The order of the low levels of BH₃⁶⁺ (centred triangle, R = 1.25 bohr)

Two electrons move in the continuum around fixed nuclei: H(1), H(2) and H(3) form an equilateral triangle, at a distance R from B at its centre, where R = 1.25. In atomic units Ĥ = h₁ + h₂ + 1/r₁₂, with h = −∇²/2 − 5/r_B − 1/r_H(1) − 1/r_H(2) − 1/r_H(3). Energies omit the nuclear repulsion, 3·5/1.25 + 3·1/2.165 ≈ 13.386. The point group is D3h, with B at (0, 0, 0), H(1) at (1.25, 0, 0), H(2) at (−0.63, 1.08, 0) and H(3) at (−0.63, −1.08, 0). Levels are numbered 1¹A₁′, 2¹A₁′, … in each sector. How much of their order can be proved?

Bounds are rounded outwards (lower ones down, upper ones up). Gaps come from the printed numbers.

The states of h below −1.55 are counted by the eigenvalues above 1 of its Birman–Schwinger kernel. Expanding that in 2024 Sturmians, with a bound on the rest, shows that eigenvalue number 31 is at most 0.931, so there are only 30: 7×a₁′ + 6×e′ + 4×a₂″ + 3×e″ + a₂′. Gaussian orbitals |i⟩ approximate those, and 3×a₁′ + 2×a₂″ + 3×e′ + e″ more allow for correlation. Bounds on their residuals prove h ≥ Σ eᵢ|i⟩⟨i| − 1.55(1 − P), where P projects on all 43. These are the main ones used below, with their radius about the centre of charge, their mean inverse distance from each kind of centre (which shows where they sit) and their e:

orbital | √⟨r²⟩ | ⟨1/r_B⟩ | ⟨1/r_H(1)⟩ | e
1a₁′ | 0.346 | 5.00 | 0.80 | −14.904
1e′ | 1.03 | 1.28 | 0.86 | −5.616
2a₁′ | 1.19 | 1.34 | 0.83 | −5.450
1a₂″ | 0.995 | 1.35 | 0.71 | −5.214
2e′ | 1.6 | 0.80 | 0.79 | −3.457
3a₁′ | 1.6 | 0.78 | 0.68 | −3.167
1e″ | 1.7 | 0.72 | 0.60 | −3.054
3e′ | 2.0 | 0.74 | 0.57 | −2.921
4a₁′ | 2.3 | 0.71 | 0.50 | −2.761
2a₂″ | 2.1 | 0.71 | 0.49 | −2.752

Without repulsion a configuration has its bare energy, the sum of its e. A state with an electron outside P is only known to lie above −14.904 − 1.55 = −16.454, a ceiling on every bound from these orbitals. Bazley's projection restores part of the repulsion: by Cauchy–Schwarz, 1/r₁₂ is at least the operator that is (Q r₁₂ Q)⁻¹ on a set Q of configurations and 0 elsewhere, so that replacement lowers every level. Here Q holds all 1849 products, and the true Ĥ in the same space gives upper bounds (67 s). Each gap is relative to the level's distance below the one-electron ion at −14.900.

level | leading configuration (uncertified) | its bare energy | lower | upper | gap
1¹A₁′ | (1a₁′)² 99% | −14.904 − 14.904 = −29.808 | −27.100 | −26.818 | 2.4%
1³E′ | 1a₁′ 1e′ 98% | −14.904 − 5.616 = −20.520 | −19.435 | −19.414 | 0.47%
1³A₁′ | 1a₁′ 2a₁′ 99% | −14.904 − 5.450 = −20.354 | −19.407 | −19.390 | 0.38%
1¹E′ | 1a₁′ 1e′ 96% | −14.904 − 5.616 = −20.520 | −19.339 | −19.298 | 0.93%
2¹A₁′ | 1a₁′ 2a₁′ 96% | −14.904 − 5.450 = −20.354 | −19.256 | −19.182 | 1.7%
1³A₂″ | 1a₁′ 1a₂″ 98% | −14.904 − 5.214 = −20.118 | −18.989 | −18.971 | 0.44%
1¹A₂″ | 1a₁′ 1a₂″ 96% | −14.904 − 5.214 = −20.118 | −18.879 | −18.838 | 1.0%
2³E′ | 1a₁′ 2e′ 97% | −14.904 − 3.457 = −18.361 | −17.623 | −17.603 | 0.74%
2¹E′ | 1a₁′ 2e′ 95% | −14.904 − 3.457 = −18.361 | −17.610 | −17.586 | 0.89%
2³A₁′ | 1a₁′ 3a₁′ 97% | −14.904 − 3.167 = −18.071 | −17.375 | −17.356 | 0.77%
3¹A₁′ | 1a₁′ 3a₁′ 94% | −14.904 − 3.167 = −18.071 | −17.364 | −17.341 | 0.94%
1³E″ | 1a₁′ 1e″ 97% | −14.904 − 3.054 = −17.958 | −17.293 | −17.275 | 0.76%
1¹E″ | 1a₁′ 1e″ 97% | −14.904 − 3.054 = −17.958 | −17.291 | −17.272 | 0.80%
3³E′ | 1a₁′ 3e′ 93% | −14.904 − 2.921 = −17.825 | −17.189 | −17.163 | 1.1%
3¹E′ | 1a₁′ 3e′ 88% | −14.904 − 2.921 = −17.825 | −17.146 | −17.103 | 2.0%
3³A₁′ | 1a₁′ 4a₁′ 95% | −14.904 − 2.761 = −17.665 | −17.118 | −17.095 | 1.0%
4¹A₁′ | 1a₁′ 4a₁′ 88% | −14.904 − 2.761 = −17.665 | −17.067 | −17.015 | 2.5%
2³A₂″ | 1a₁′ 2a₂″ 93% | −14.904 − 2.752 = −17.656 | −17.045 | −17.029 | 0.75%
2¹A₂″ | 1a₁′ 2a₂″ 89% | −14.904 − 2.752 = −17.656 | −17.002 | −16.975 | 1.3%

The same calculation puts every other level at −16.562 or above, so exactly 6·1 + 4·2 + 5·3 + 4·6 = 53 states lie lower, counting each level's spin and spatial degeneracy. The proved order is 1¹A₁′ < 1³E′ < 1³A₁′ < 1¹E′ < 2¹A₁′ < 1³A₂″ < 1¹A₂″ < {2³E′, 2¹E′} < {2³A₁′, 3¹A₁′} < {1³E″, 1¹E″} < 3³E′ < {3¹E′, 3³A₁′} < {4¹A₁′, 2³A₂″} < 2¹A₂″, with overlapping enclosures in braces. Repulsion puts 1³A₁′ below 1¹E′, although 1a₁′ 2a₁′ starts 0.166 above 1a₁′ 1e′.

Separate Temple–Lehmann bounds with correlated Gaussians narrow 1¹A₁′ to [−26.83226882, −26.83226084], 1³E′ to [−19.417838, −19.417330] and 1³A₁′ to [−19.394047, −19.393913].

Where one configuration makes up at least half of both a triplet and a singlet of the same symmetry, the best of these enclosures test Hund's rule. The means are those of the pure configuration in each spin:

configuration | levels | ⟨r₁₂⟩ | ⟨1/r₁₂⟩ | singlet − triplet | lower level
1a₁′ 1e′ | 1³E′, 1¹E′ | 1.03, 0.976 | 1.16, 1.33 | [0.078330, 0.119838] | triplet
1a₁′ 2a₁′ | 1³A₁′, 2¹A₁′ | 1.17, 1.15 | 0.991, 1.24 | [0.137913, 0.212047] | triplet
1a₁′ 1a₂″ | 1³A₂″, 1¹A₂″ | 0.998, 0.936 | 1.20, 1.40 | [0.092, 0.151] | triplet
1a₁′ 2e′ | 2³E′, 2¹E′ | 1.50, 1.50 | 0.783, 0.812 | [−0.007, 0.037] | undecided
1a₁′ 3a₁′ | 2³A₁′, 3¹A₁′ | 1.57, 1.57 | 0.742, 0.768 | [−0.008, 0.034] | undecided
1a₁′ 1e″ | 1³E″, 1¹E″ | 1.62, 1.62 | 0.713, 0.719 | [−0.016, 0.021] | undecided
1a₁′ 3e′ | 3³E′, 3¹E′ | 1.91, 1.90 | 0.684, 0.758 | [0.017, 0.086] | triplet
1a₁′ 4a₁′ | 3³A₁′, 4¹A₁′ | 2.17, 2.16 | 0.584, 0.668 | [0.028, 0.103] | triplet
1a₁′ 2a₂″ | 2³A₂″, 2¹A₂″ | 2.02, 2.00 | 0.652, 0.724 | [0.027, 0.070] | triplet